A one-dimensional complex A₂B with contact forces

The real line holds two bosons A of mass 3 and charge −1 and one particle B of mass 4 and charge 2. H = Σpᵢ²/2mᵢ + Σgᵢⱼδ(xᵢ − xⱼ) over three pairs (ħ = 1), with the charges' products g(AA) = 1 and g(AB) = −2. Is A₂B stable, and where is the bottom E of its spectrum?

Decimal bounds, including those on the margin of stability, are rounded outwards (lower ones down, upper ones up). Percentages come from the printed bounds.

A pair of reduced mass μ has the cusp exp(−κ|x|), with κ = −μg: κ(AA) = −1 × 3/2 = −3/2 and κ(AB) = 2 × 12/7 = 24/7. So AB is bound at −½ × 24/7 × 2 = −24/7.

Hall–Post: the internal kinetic energy is the sum of the pairs' relative ones with weights (mᵢ + mⱼ)/10, and each weight divides that pair's energy. Dropping the AA repulsion leaves E ≥ −2 × (24/7)/(7/10) = −480/49 ≥ −9.7960.

Barta: E is at least the least Hψ/ψ of any positive ψ. The product ψ of the three cusps cancels every δ, and decays in each gap at the rate a = Σκ of the pairs spanning it. With vᵢ = −∂ᵢ ln ψ/mᵢ, the two orderings up to reflection have
ordering | a | v | Hψ/ψ = −Σ½mv² | probability
AAB | 27/14, 48/7 | −9/14, −23/14, 12/7 | −243/392 − 1587/392 − 288/49 = −2067/196 | 9/25
ABA | 27/14, 27/14 | −9/14, 0, 9/14 | −243/392 − 243/392 = −243/196 | 16/25
The least value, in AAB, proves E ≥ −2067/196 ≥ −10.5460. The probabilities go as 1/Πa, halved for ABA with no separate mirror image, and averaging gives E ≤ −459/100 = −4.5900.

The v need not be a gradient. Squaring ∂ᵢ + mᵢvᵢ proves E ≥ −max Σ½mv² whenever the separation speeds of two neighbours, before and after their exchange, add up to at least −2g: −2 for AA and 4 for AB. The optimum rounds to this, with v reversed and negated in mirror images.
ordering | v | Σ½mv²
AAB | −0.34, −1.34, 1.25 | 5.9918
ABA | −1.41, 0, 1.41 | 5.9643
In AAB, for instance, AA has 2 × (−1) = −2 and AB has 2.59 + 1.41 = 4 with ABA. Hence E ≥ −5.9918.

For an upper bound, let the rate in a gap depend freely on the two groups that it separates: a = 2.9 for A–AB and 6.1 for B–A₂.
ordering | probability | v | Σ½mv² | contacts Σga
AAB | 0.4874 | −29/30, −16/15, 1.525 | 7.760 | 2.9 − 12.2 = −9.3
ABA | 0.5126 | −29/30, 0, 29/30 | 2.803 | −5.8 − 5.8 = −11.6
The unrounded entries give E ≤ −5.2600, and sums of 3, 8 and 24 such functions, with identical particles told apart and then symmetrized, give −5.4228, −5.4597 and −5.4662 (0.44 s).

Against E ≤ −5.4662, relative gaps are 79% for Hall–Post, 93% for Barta and 9.4% for the unrounded v, whose bound is −5.9816 (5 ms). Dropping the AA repulsion lowers that to −7.205. Uncertified, the optimum's multipliers (and the trial state) give probability 0.628 (0.530) to AAB and 0.372 (0.470) to ABA, while ⟨δ⟩ is 0.63 (1.23) for AA and 3.15 (3.04) for AB.

Thresholds are −24/7 for A + AB and 0 for B + A₂. So A₂B is stable, by at least 2.0376 and at most 2.5531, against A + AB.